The magnetization curve of the spin-½ Heisenberg comb on a J₁–J₂ backbone

Each cell n ∈ ℤ has spins aₙ and bₙ of length ½ (ħ = 1), and

H = H₀ − h Sᶻ_total, with H₀ = Σₙ [−aₙ·aₙ₊₁ + aₙ·bₙ + 0.75 aₙ·aₙ₊₂].

Bound M, the ground state's Sᶻ per cell, for h ≥ 0.

Bounds on energies, M and h are rounded outwards (lower ones down, upper ones up). Widths come from the printed bounds.

Let e(h) be the ground-state energy per cell. At h = 0.6, the translates of

K = −0.5 a₁·a₂ − 0.5 a₂·a₃ + 0.5 a₁·b₁ + 0.5 a₃·b₃ + 0.75 a₁·a₃ − 0.32 aᶻ₁ + 0.04 aᶻ₂ − 0.32 aᶻ₃ − 0.3 bᶻ₁ − 0.3 bᶻ₃

add up to H. The cluster also holds b₂, which this operator leaves free but the sectors count. The lowest sectors of K begin at −0.943 for total Sᶻ = −1 (15 states), −0.9502 for 0 (20), −0.9502 for 1 (15) and −0.949 for 2 (6). So e(0.6) ≥ −0.951.

Below, L ≤ e comes in the same way from clusters of up to nine spins, with the best added operator that cancels between translates. These are separate certificates, which are not printed, and L(0.6) = −0.87 improves on the bound from K. A matrix-product state with ⟨H₀⟩ ≤ ε and magnetization m (both rounded safely) gives e ≤ U = ε − hm, rounded up. Reversing all spins shows that M ≥ 0 for h > 0. A ground state at h is a trial state at h′, so (h′ − h)M ≤ U(h) − L(h′), and the best h′ on each side gives the last column. A cluster certificate proves M = 1 for h > 1.565.

h | ε | m | U | L | proved M
0 | −0.8504 | 0 | −0.8504 | −0.868 | within ±0.033
0.2 | −0.8504 | 0 | −0.8504 | −0.868 | 0 to 0.049
0.4 | −0.8504 | 0 | −0.8504 | −0.868 | 0 to 0.098
0.6 | −0.8504 | 0 | −0.8504 | −0.87 | 0 to 0.40
0.8 | −0.6065 | 0.3613 | −0.8955 | −0.929 | 0.12 to 0.62
1 | −0.4818 | 0.5012 | −0.983 | −1.024 | 0.28 to 0.72
1.2 | −0.3615 | 0.6105 | −1.0941 | −1.141 | 0.41 to 0.80
1.4 | −0.1885 | 0.7429 | −1.2285 | −1.271 | 0.51 to 0.92
1.6 | 0.1875 | 1 | −1.4125 | −1.4125 | 1

The trial states stay at m ≈ 0 from h = 0 to 0.6, but with U − L up to 0.0196 there, M is held only loosely. The trial state at h = 0 has, averaged over n, ⟨aₙ·aₙ₊₁⟩ = 0.074, ⟨aₙ·bₙ⟩ = −0.679 and ⟨aₙ·aₙ₊₂⟩ = −0.129.

At h = 0.4, the rows 0 and 0.6 give (−0.868 + 0.8504)/0.4 ≤ M ≤ (−0.8504 + 0.87)/0.2. That interval depends on the cluster (a run of sites in the order a₁, b₁, a₂, …) as follows. The row a₁…b₃ beats the −0.951 of K on the same cluster, because K has only simple weights and no other added operator.

best of up to three clusters of each length, by the sum of both L | L(0) | L(0.6) | M(0.4) | width, as a part of saturation | time
a₁…a₃ | −0.936 | −1.009 | 0 to 0.80 | 80% | 0.1 s
a₁…b₃ | −0.93 | −0.945 | 0 to 0.48 | 48% | 0.1 s
a₁…a₄ | −0.902 | −0.941 | 0 to 0.46 | 46% | 0.2 s
a₁…b₄ | −0.902 | −0.941 | 0 to 0.46 | 46% | 0.5 s
first table (up to 9 spins) | −0.868 | −0.87 | 0 to 0.098 | 9.8% | 5 s

The rounded table can't prove an exactly flat plateau, but it limits how wide one can be. A state of magnetization M has ⟨H₀⟩ ≥ L + hM for every row of the first table. To be a ground state it must lie at or below every trial energy, which is possible only between the fields listed here for chosen values of M.

M | ⟨H₀⟩ ≥ | lowest h | highest h
0 | −0.868 | 0 | (−0.6065 + 0.868)/0.3613 ≤ 0.73
1/2 | −0.524 | (−0.524 + 0.8504)/0.5 ≥ 0.65 | (−0.1885 + 0.524)/(0.7429 − 0.5) ≤ 1.39